Weighted clusters for the spin-1/2 Heisenberg model on the star lattice with centred triangles, J = (1, 1, 1)

Spins 1/2 sit on the infinite star lattice with centred triangles. Its 2D cell has eight sites (A1 to A6, B1, B2), and A6(0,−1) is A6 shifted by (0,−1) cells. Each cell's 15 bonds form three symmetry classes:
class 1, J₁ = 1: A1–A2, A1–A3, A2–A3, A4–A5, A4–A6, A5–A6 (making triangles)
class 2, J₂ = 1: A1–A6(0,−1), A2–A4, A3–A5(−1,0) (making dimers)
class 3, J₃ = 1: A1–B1, A2–B1, A3–B1, A4–B2, A5–B2, A6–B2 (spokes, making three-arm stars)
H = Σ J Sᵢ·Sⱼ counts each bond once, with ħ = 1. Bound the ground-state energy per site, e.

Bounds are rounded outwards (lower ones down, upper ones up). Unless stated otherwise, gaps and percentages come from the printed numbers.

Let c₁, c₂, c₃ be the means of ⟨S·S⟩ over each class. Then e = 0.75 c₁ + 0.375 c₂ + 0.75 c₃. Adding angular momenta shows c₂ ≥ −3/4 on a bond, 2c₁ + c₂ + c₃ ≥ −3/2 on a four-arm star (A1, A2, A3, B1, A6(0,−1)) and c₁ + 2c₃ ≥ −3/4 on a triangle (A1, A3, B1). Multiplying by 0.125, 0.25 and 0.25 and summing gives e ≥ −0.6563.

Any state bounds e from above. These repeat a unit along the given cell vectors, perhaps with commuting or disjoint gates on top, so that interval arithmetic can evaluate them on the infinite lattice.
optimized unit | repeated by | e ≤
eight unentangled spins | (1,0) (0,1) | −0.2187
eight spins with 15 commuting gates exp(−iθSᶻSᶻ), one a bond, in local axes | (1,0) (0,1) | −0.3897
one 16-site cluster | (1,0) (1,−2) | −0.3985
one 16-site cluster joined by three 4-site gates | (1,0) (1,−2) | −0.4202

For Anderson's cluster bound, spread one cell's total couplings, 6 for c₁, 3 for c₂ and 6 for c₃, over the matching terms in a cluster, to make an operator W. Averaged over its symmetry copies, ⟨W⟩ = 8e in the ground state, so e ≥ λ/8 for its lowest eigenvalue λ. The weights can be tuned, and other terms added with weights that cancel over equivalent places, since neither changes that average. These are six of 47 clusters tried with tuned weights, each the best trade-off of bound and simplicity in its size range, except V, picked as a weaker contrast:
I, A1 with three of its four neighbours and two further sites: A1, B1, A2, A3, A4, A5(−1,0)
II, B1 with its three neighbours and three further sites: B1, A1, A2, A3, A4, A5(−1,0), A6(0,−1)
III, a class-2 bond with its six neighbours and three further sites: A1, A6(0,−1), B1, A3, A2, B2(0,−1), A4(0,−1), A5(0,−1), A4, A5(−1,0), A2(0,−1)
IV, A1 with its four neighbours and eight further sites: A1, B1, A6(0,−1), A2, A3, A4, A5(−1,0), B2, B2(−1,0), A5, A4(−1,0), A6, A6(−1,0)
V, B1 with its three neighbours and nine further sites: B1, A1, A2, A3, A4, A5(−1,0), A6(0,−1), A5, A6, A4(−1,0), A4(0,−1), A5(0,−1), A6(−1,0)
VI, A1 with its four neighbours and nine further sites: A1, B1, A6(0,−1), B2(0,−1), A2, A3, A4, A5(−1,0), B2, B2(−1,0), A5, A4(−1,0), A6, A6(−1,0)

The table has certified lower bounds on e, with the number of free weights in brackets. The gap is from a row's best bound to the best trial state's energy, relative to that energy's magnitude, 0.4202.
cluster | sites | bonds by class | equal weights | tuned weights | added pair terms | added four-site terms | gap | seconds
I | 6 | 3+2+3 | −0.5092 | −0.4736 (2) | −0.4735 (3) | −0.4734 (9) | 13% | 0.1
II | 7 | 3+3+3 | −0.4734 | none free | none free | none free | 13% | <0.1
III | 11 | 6+4+6 | −0.4785 | −0.4550 (13) | −0.4526 (40) | not run | 7.7% | 0.8
IV | 13 | 9+3+9 | −0.4880 | −0.4498 (9) | −0.4486 (24) | not run | 6.8% | 2
V | 13 | 12+3+3 | −0.6010 | −0.4706 (2) | −0.4698 (3) | −0.4623 (11) | 10% | 3
VI | 14 | 9+3+10 | −0.4961 | −0.4498 (10) | −0.4484 (32) | not run | 6.7% | 6
On VI, tuned weights close 61% of the gap from −0.4961 and added pair terms 1.8%. The 11 sites of III beat the 13 of V by 0.0097.

Number the sites of IV from 1 to 13. Each row's terms share its weight evenly.
for | terms | equal weight | mean in a ground state of that W | tuned weight
c₁ | 1–4, 1–5 | 4/3 | −0.099 | 2.31
c₁ | 4–5 | 2/3 | 0.068 | 1.39
c₁ | 6–10, 7–11 | 4/3 | −0.011 | 1.04
c₁ | 6–12, 7–13 | 4/3 | −0.205 | 1.04
c₁ | 10–12, 11–13 | 4/3 | −0.392 | 0.22
c₂ | 1–3 | 1 | −0.708 | 0.41
c₂ | 4–6, 5–7 | 2 | −0.518 | 2.59
c₃ | 1–2 | 2/3 | −0.008 | 1.11
c₃ | 2–4, 2–5 | 4/3 | −0.349 | 2.64
c₃ | 6–8, 7–9 | 4/3 | −0.237 | 1.39
c₃ | 8–10, 9–11 | 4/3 | −0.340 | 0.43
c₃ | 8–12, 9–13 | 4/3 | −0.018 | 0.43
Equal weights let c₁ be −0.392 on 10–12 but 0.068 on the equivalent 4–5. Tuning gives these two terms the weights 0.11 and 1.4, and both means become −0.126 in a mixture of the tuned W's lowest states. For total Sᶻ = 1/2, 3/2, 5/2, 7/2, 9/2, W's lowest levels are −3.5982, −3.5749, −3.5582, −3.0519, −1.9058, and no other sector goes below the least of them. With these rounded weights, interval Cholesky factorization proves W ≥ −3.5983, so e ≥ −0.4498.

That optimum still tells apart operators that the lattice makes equivalent. Added terms equalize the sets (a), (b) and (c) in turn, each the best of up to four tried, using five of the 15 further free weights.
set | added terms | mean just before its turn | weight
(a) | S·S on 3–8, 3–9 | −0.096 | −0.053
(a) | S·S on 6–9, 7–8 | −0.012 | 0.053
(b) | S·S on 1–8, 1–9 | 0.010 | 0.106
(b) | S·S on 2–10, 2–11 | −0.030 | −0.094
(b) | S·S on 2–12, 2–13 | −0.030 | −0.037
(b) | S·S on 4–9, 5–8 | −0.022 | 0.025
(c) | S·S on 1–12, 1–13 | −0.029 | 0.057
(c) | S·S on 4–11, 5–10 | −0.051 | −0.057
The twelve earlier weights are now 2.36, 1.394, 1.027, 1.01, 0.209, 0.486, 2.514, 1.216, 2.734, 1.282, 0.378, 0.39. With this rounding, W ≥ −3.5930, so e ≥ −0.4492, a gain of 0.0006. With unrounded weights, the three steps bring 50%, 35% and 15% of the gain. The table's −0.4486 comes from a separate certificate, with all 24 free weights tuned to seven decimals.

The best lower bound is the table's entry for VI with added pair terms, whose certificate isn't printed. So −0.4484 ≤ e ≤ −0.4202, which is 0.2015 to 0.2297 below the unentangled state's −0.2187. Diagonalizing 16 sites with periods (1,0) (1,−2) gives an uncertified −0.4550, which the lower bound rules out for the infinite lattice.
uncertified mean | optimum of cluster VI | best trial state | difference × coefficient in e
c₁ | −0.1321 | −0.1406 | −0.0064
c₂ | −0.4729 | −0.3811 | 0.0344
c₃ | −0.2291 | −0.2292 | −0.0001
The last column adds up to 0.0279, which differs from cluster VI's gap of 0.0282 owing to rounding.

Retuning cluster IV, without added terms, at other values of J₂ gives these bounds, beside its uncertified means:
J₂ | e ≥ | c₁ | c₂ | c₃
0.25 | −0.3776 | −0.25 | −0.06 | −0.25
0.5 | −0.3877 | −0.23 | −0.17 | −0.25
0.75 | −0.4110 | −0.18 | −0.33 | −0.24
1.25 | −0.4993 | −0.09 | −0.56 | −0.22
1.5 | −0.5544 | −0.07 | −0.61 | −0.22
2 | −0.6732 | −0.05 | −0.65 | −0.20
Used as a trial state at another J₂, the original ground state has energy e + (0.375 c₂)(J₂ − 1), which can't be below that row's bound. Since e ≤ −0.4202, J₂ = 2 gives c₂ ≥ (−0.6732 + 0.4202)/0.375 ≥ −0.675 and J₂ = 0.5 gives c₂ ≤ (−0.3877 + 0.4202)/(−0.1875) ≤ −0.173.